Temple and Schur bounds for Ni₄ as a square

All 4 sites are Ni²⁺ (s = 1). H = Σ J Sᵢ·Sⱼ over 4 bonds (model values, cm⁻¹):
J = 12 on 1–2, 1–4, 2–3
J = 10 on 3–4
Bound E(S), the lowest energy of total spin S, and find the ground state's spin.

Bounds are rounded outwards (lower ones down, upper ones up), and the squared elements w and the terms of Schur's sum are rounded up. Errors and differences come from the printed numbers.

With S(…) summing spins, H is H₀ = 12 S(1,3)·S(2,4) plus V = −2 S₃·S₄. If S(1,3) and S(2,4) have spins a and b, H₀ has Kambe's levels ε = −6 a(a+1) − 6 b(b+1) + 6 S(S+1). Also −2 S₃·S₄ ≥ −2×1×1 = −2.

By Weyl, a sector's nth level is at least its nth ε − 2; ρ is this bound for n = 2. Its first Kambe state has ⟨H⟩ = η ≥ E, where each bond of V adds J × projection factors × the dot product of the groups it joins. V's squared elements w to other states follow from 6j symbols, and only nonzero ones are listed. Temple gives E ≥ η − Σw/(ρ − η) if η < ρ. The Schur complement gives E ≥ L if L < ρ and Σ w/(ε − 2 − L) ≤ η − L.

S = 0, 3 multiplets: (a, b) = (2, 2) at ε = −72, (1, 1) at −24, (0, 0) at 0.
  η = −72 − 2×(1/2)×(1/2)×(−6) = −69, and ρ = −26.
  To (1, 1) at −24: w = 2²×5/12 < 1.6667
  Temple: E ≥ −69 − 1.6667/43 ≥ −69.0388.
  Schur: L = −69.0388 works, as 1.6667/43.0388 ≤ 0.038726 ≤ 0.0388.

S = 1, 6 multiplets: (a, b) = (2, 2) at ε = −60, (1, 2) at −36, (2, 1) at −36, (1, 1) at −12, …
  η = −60 − 2×(1/2)×(1/2)×(−5) = −57.5, and ρ = −38.
  To (1, 2) at −36: w = 2²×3/16 = 0.75
  To (2, 1) at −36: w = 2²×3/16 = 0.75
  To (1, 1) at −12: w = 2²×5/16 = 1.25
  Temple: E ≥ −57.5 − 2.75/19.5 ≥ −57.6411.
  Schur: L = −57.6052 works, as 0.75/19.6052 + 0.75/19.6052 + 1.25/43.6052 ≤ 0.03826 + 0.03826 + 0.02867 = 0.10519 ≤ 0.1052.

Diagonalization certifies −69.036265 ≤ E(0) ≤ −69.036264. Errors from that upper end, relative to η − E ≈ −69 + 69.036264 = 0.036264, with Schur and Ritz keeping the lowest Kambe states exactly:
  Weyl: ≥ −74 (13688%)
  Temple: ≥ −69.0388 (7.0%)
  1 state: ≥ −69.0388 (7.0%), ≤ −69 (100%)
  2 states: ≥ −69.036267 (<0.01%), ≤ −69.036203 (0.17%)
With the true second level, about −23.194, in place of ρ, Temple's formula would give −69 − 1.6667/45.806 ≈ −69.03639, an error of 0.35%.

For other spins Weyl gives E(2) ≥ −38 from (2, 2), E(3) ≥ −2 from (2, 2), E(4) ≥ 46 from (2, 2). So S = 0 is lowest, by between −57.6052 + 69.036264 = 11.431064 and −57.5 + 69.036265 = 11.536265 cm⁻¹.